Density-matrix conditions for 3-aminoacrolein in the Pariser–Parr–Pople model

The molecule is C₃H₅NO, with the SMILES NC=CC=O. Its five heavy atoms, numbered in that order, have one π orbital each, and the four bonds are 1–2–3–4–5. The Hamiltonian is H = −t Σ hᵢⱼ + Σ εᵢnᵢ + U Σ nᵢ↑nᵢ↓ + Σ Vᵢⱼ(nᵢ − zᵢ)(nⱼ − zⱼ), where hᵢⱼ = Σσ (c†ᵢσ cⱼσ + h.c.) hops along a bond. Here t = 2.4 eV and U = 11.26 eV. The site energy εᵢ is −10 eV on nitrogen 1, −4 eV on oxygen 5, and 0 elsewhere. The core charge zᵢ is 2 on atom 1, and 1 elsewhere. The geometry is idealized as flat, with bonds of 1.4 Å and 120° angles; 1–2–3–4 and 2–3–4–5 are trans. The last sum has each pair of atoms once. At r Å apart, Vᵢⱼ is Ohno's form U/√(1 + (Ur/14.4)²) rounded to 0.01 eV, which at the shortest distances gives 7.59 eV at 1.40 Å, 5.25 eV at 2.425 Å and 3.67 eV at 3.704 Å.

We bound E₀, the lowest energy of this finite lattice model with six π electrons and any spin, by minimizing ⟨H⟩ under conditions that every two-electron density matrix obeys. The dual solutions are verified in interval arithmetic.

Bounds are rounded outwards (lower ones down, upper ones up). Gaps, gains and their percentages come from the printed numbers, and those marked ≤ are rounded up.

The Hückel levels are −10.576, −5.396, −2.582, 0.851 and 3.703 eV, so six free electrons close a shell below a gap of 3.433 eV. The best determinant found gives E₀ ≤ −22.0981 eV and a numerical eigenvector of spin 0 over 100 determinants gives E₀ ≤ −22.5333 eV, a correlation energy of 0.4352 eV.

Averaged over spin rotations, the one- and two-electron density matrices have 190 distinct entries, which fix ⟨H⟩ and are tied by ⟨Σnᵢ⟩ = 6 and ⟨c†c(Σnᵢ − 6)⟩ = 0. Condition D asks for ⟨A†A⟩ ≥ 0 for every combination A of products cc, which gives blocks of 15 singlet and 10 triplet pairs. Alone, it lets all 15 electron pairs take the ground state of two electrons with the one-body terms divided by 5, after the products of charges are expanded. That energy is at least −8.8944 eV for a singlet and −8.8938 eV for a triplet, so E₀ ≥ 75.7 + 15×(−8.8944) = −57.7160 eV. This puts 3.13 electrons in one orbital.

Q does the same for c†c†, and G for c†c less a constant, with 25 charge and 25 spin operators. T1 and T2 ask for ⟨A†A + AA†⟩ ≥ 0 with A made of ccc or of c†cc, in which three-electron terms cancel; T2 has 125 spin-½ and 50 spin-3/2 operators.

conditions | largest block | seconds | E₀ ≥ | gap/correlation energy
DQ | 15 | 0.07 | −22.896 | 83%
DG | 25 | 0.1 | −22.704 | 39%
DQG | 25 | 0.2 | −22.5637 | 7.0%
DQG + T1 | 40 | 0.3 | −22.5359 | 0.60%
DQG + T2 terms within a bond | 29 | 0.2 | −22.5637 | 7.0%
DQG + T2 terms on any two atoms | 65 | 0.4 | −22.5475 | 3.3%
DQG + T1 + T2 | 125 | 1.6 | −22.5337 | 0.092%

The optima found violate the missing conditions by these lowest eigenvalues, for A with a unit vector of coefficients over distinct products of spin orbitals.

optimum | Q (singlet, triplet) | G (charge, spin) | T1 (spin ½, 3/2) | T2 (spin ½, 3/2)
D | −2.0, −2.0 | −6.0, −6.2 | −2.0, −2.0 | −6.3, −6.2
DQ | imposed | −0.15, −0.043 | −0.096, −0.0065 | −0.19, −0.080
DG | −0.039, −0.0082 | imposed | −0.034, −0.0052 | −0.050, −0.028
DQG | imposed | imposed | −0.0031, −0.0011 | −0.0050, −0.0036
DQG + T1 | imposed | imposed | imposed | −0.00042, −0.00027

A most violated T2 operator at the DQG optimum has 2%, 43% and 55% of its weight on one, two and three atoms. Of the 0.0300 eV that T1 and T2 gain together, T1 alone brings 93% and T2 within bonds 0%. Taking one block out of DQG lowers its unrounded bound (in eV) by 0.256 for G's charge block, 0.110 for Q's singlets, 0.059 for G's spin block, 0.030 for D's singlets and 0.014 for Q's triplets, and by under 0.001 for D's triplets. Some of the uncertified optimal moments compare with the trial state's as follows.

moment | DQ | DQG | all five | trial state
⟨n₁⟩ | 1.662 | 1.706 | 1.710 | 1.710
⟨n₂⟩ | 1.032 | 0.985 | 0.985 | 0.985
⟨n₃⟩ | 1.135 | 1.152 | 1.152 | 1.152
⟨n₄⟩ | 0.737 | 0.667 | 0.660 | 0.660
⟨n₅⟩ | 1.434 | 1.490 | 1.493 | 1.493
⟨n₁↑n₁↓⟩ | 0.668 | 0.712 | 0.717 | 0.717
⟨n₂↑n₂↓⟩ | 0.201 | 0.199 | 0.201 | 0.201
⟨n₃↑n₃↓⟩ | 0.244 | 0.276 | 0.282 | 0.282
⟨n₄↑n₄↓⟩ | 0.075 | 0.076 | 0.079 | 0.079
⟨n₅↑n₅↓⟩ | 0.458 | 0.516 | 0.521 | 0.521
⟨h₁₂⟩ | 1.039 | 1.064 | 1.060 | 1.060
⟨h₂₃⟩ | 1.392 | 1.481 | 1.490 | 1.490
⟨h₃₄⟩ | 0.978 | 0.901 | 0.895 | 0.895
⟨h₄₅⟩ | 1.405 | 1.535 | 1.543 | 1.543
⟨S₁·S₂⟩ | −0.102 | −0.101 | −0.098 | −0.098
⟨S₂·S₃⟩ | −0.309 | −0.295 | −0.293 | −0.293
⟨S₃·S₄⟩ | −0.189 | −0.103 | −0.093 | −0.093
⟨S₄·S₅⟩ | −0.279 | −0.286 | −0.281 | −0.281
natural occupation 2 | 1.924 | 1.978 | 1.980 | 1.980
natural occupation 3 | 1.867 | 1.934 | 1.938 | 1.938
natural occupation 4 | 0.147 | 0.071 | 0.068 | 0.068
natural occupation 5 | 0.076 | 0.023 | 0.018 | 0.018

As the electron number N varies, the first three rungs give these lower bounds.

N | best determinant | trial spin | E₀ ≤ | DQ | DG | DQG | last gap/correlation energy
4 | −18.006 | 0 | −18.738 | −20.171 | −18.803 | −18.777 | 5.3%
5 | −23.510 | 1/2 | −23.990 | −25.889 | −24.270 | −24.132 | 30%
6 | −22.0981 | 0 | −22.5333 | −22.896 | −22.704 | −22.5637 | 7.0%
7 | −12.498 | 1/2 | −12.717 | −12.920 | −12.973 | −12.763 | 21%
8 | 4.44498 | 0 | 4.06898 | 4.06897 | 3.978 | 4.06897 | ≤0.01%